Four strictly correlated electrons in a dot of 14 squares

In the continuous plane, the density ρ is constant on unit squares, listed with their lowest corners: A (3,0) 0.25, B (1,1) 0.4, C (2,1) 0.3, D (3,1) 0.35, E (1,2) 0.45, F (2,2) 0.4, G (3,2) 0.15, H (4,2) 0.4, J (0,3) 0.1, K (1,3) 0.15, L (2,3) 0.15, M (3,3) 0.4, P (2,4) 0.3, Q (3,4) 0.2. Pairs at distance d repel with w = 1/d. V is the least mean repulsion of any plan, a joint distribution of the 4 positions with density ρ.

Bounds on V are rounded outwards (lower ones down, upper ones up). Gaps come from the printed numbers.

With ∫rρ = (10.95, 10.25) and ∫r²ρ ≈ 65.87, the mean d² of a pair is at most (2/3)(65.87 − 224.97/4) ≈ 6.42, which would need a fixed centre of mass. As w is falling and convex in d², V ≥ 2.368.

A plan on cell centres becomes a continuous one, with the same distances, when all particles slide together across their cells. This one gives V ≤ 2.822:
probability | cells | d² | repulsion, rounded
0.1 | ABFM | 5, 5, 9, 2, 8, 2 | 0.447 + 0.447 + 0.333 + 0.707 + 0.354 + 0.707 = 2.995
0.1 | AEGQ | 8, 4, 16, 4, 8, 4 | 0.354 + 0.500 + 0.250 + 0.500 + 0.354 + 0.500 = 2.458
0.05 | AFHP | 5, 5, 17, 4, 4, 8 | 0.447 + 0.447 + 0.243 + 0.500 + 0.500 + 0.354 = 2.491
0.05 | BDFQ | 4, 2, 13, 2, 9, 5 | 0.500 + 0.707 + 0.277 + 0.707 + 0.333 + 0.447 = 2.971
0.15 | BDKM | 4, 4, 8, 8, 4, 4 | 0.500 + 0.500 + 0.354 + 0.354 + 0.500 + 0.500 = 2.708
0.1 | BFHP | 2, 10, 10, 4, 4, 8 | 0.707 + 0.316 + 0.316 + 0.500 + 0.500 + 0.354 = 2.693
0.05 | CEGQ | 2, 2, 10, 4, 8, 4 | 0.707 + 0.707 + 0.316 + 0.500 + 0.354 + 0.500 = 3.084
0.15 | CEHL | 2, 5, 4, 9, 2, 5 | 0.707 + 0.447 + 0.500 + 0.333 + 0.707 + 0.447 = 3.141
0.1 | CEHP | 2, 5, 9, 9, 5, 8 | 0.707 + 0.447 + 0.333 + 0.333 + 0.447 + 0.354 = 2.621
0.05 | DEMP | 5, 4, 10, 5, 5, 2 | 0.447 + 0.500 + 0.316 + 0.447 + 0.447 + 0.707 = 2.864
0.1 | DFJM | 2, 13, 4, 5, 2, 9 | 0.707 + 0.277 + 0.500 + 0.447 + 0.707 + 0.333 = 2.971

For a lower bound, take any plan and round each coordinate up or down at random, independently and without bias, to a mesh of spacing h. That adds a variance of h²/6 on average, so if w″ ≤ κ the repulsion rises by at most κh²/6 for each pair and axis, or 2κh² in all. Lowering 1/d to (3c² − d²)/(2c³) for d < c makes κ = 2/c³. Whatever the plan, each cell's weight goes equally to its corners, giving node occupations m. So for any potential u on the nodes, the rounded plan costs at least the mesh bound, Σmu + min(repulsion − Σu), minimized over all their configurations. For h = 1 and c = 2.4, with an optimal u rounded:
y = 0, x = 3, 4: m = 0.0625, 0.0625; u = 0.14, 0.066
y = 1, x = 1, 2, 3, 4: m = 0.1, 0.175, 0.225, 0.15; u = 0.199, 0.435, 0.472, 0.316
y = 2, x = 1, 2, 3, 4, 5: m = 0.2125, 0.3875, 0.3, 0.225, 0.1; u = 0.384, 0.645, 0.696, 0.52, 0.188
y = 3, x = 0, 1, 2, 3, 4, 5: m = 0.025, 0.175, 0.2875, 0.275, 0.2375, 0.1; u = 0.085, 0.395, 0.656, 0.707, 0.532, 0.199
y = 4, x = 0, 1, 2, 3, 4: m = 0.025, 0.0625, 0.15, 0.2625, 0.15; u = 0, 0.233, 0.469, 0.507, 0.351
y = 5, x = 2, 3, 4: m = 0.075, 0.125, 0.05; u = 0.163, 0.175, 0.087
Rounded down, Σmu is 1.8482 and the minimum is 0.5484, with particles at (2, 1), (2, 2), (4, 3) and (2, 5).

Finer meshes, with upper bounds from sliding plans across cells of side h (the best of which stands for V in gap/V), give
h | nodes | c | mesh bound | 2κh², rounded up | V ≥ | V ≤ | gap/V | time
1 | 25 | 2.4 | 2.396 | 0.290 | 2.106 | 2.822 | 27% | 0.08 s
1/2 | 77 | 2.1 | 2.543 | 0.108 | 2.435 | 2.692 | 9.6% | 1 s
1/3 | 157 | 1.9 | 2.602 | 0.065 | 2.537 | 2.671 | 5.0% | 20 s

Averages over the finest plan (uncertified):
one electron in | the others' centre | nearest neighbour
A, around (3.5, 0.5) | (2.5, 3.0) | 2.1
B, around (1.5, 1.5) | (3.1, 2.9) | 1.7
C, around (2.5, 1.5) | (2.9, 2.9) | 1.7
D, around (3.5, 1.5) | (2.4, 3.0) | 1.8
E, around (1.5, 2.5) | (3.2, 2.6) | 1.7
F, around (2.5, 2.5) | (2.8, 2.6) | 1.7
G, around (3.5, 2.5) | (2.5, 2.6) | 1.8
H, around (4.5, 2.5) | (2.2, 2.6) | 2.0
J, around (0.5, 3.5) | (3.1, 2.3) | 2.2
K, around (1.5, 3.5) | (3.1, 2.1) | 1.9
L, around (2.5, 3.5) | (2.9, 2.2) | 1.9
M, around (3.5, 3.5) | (2.4, 2.2) | 1.9
P, around (2.5, 4.5) | (2.8, 2.0) | 2.1
Q, around (3.5, 4.5) | (2.5, 2.0) | 2.1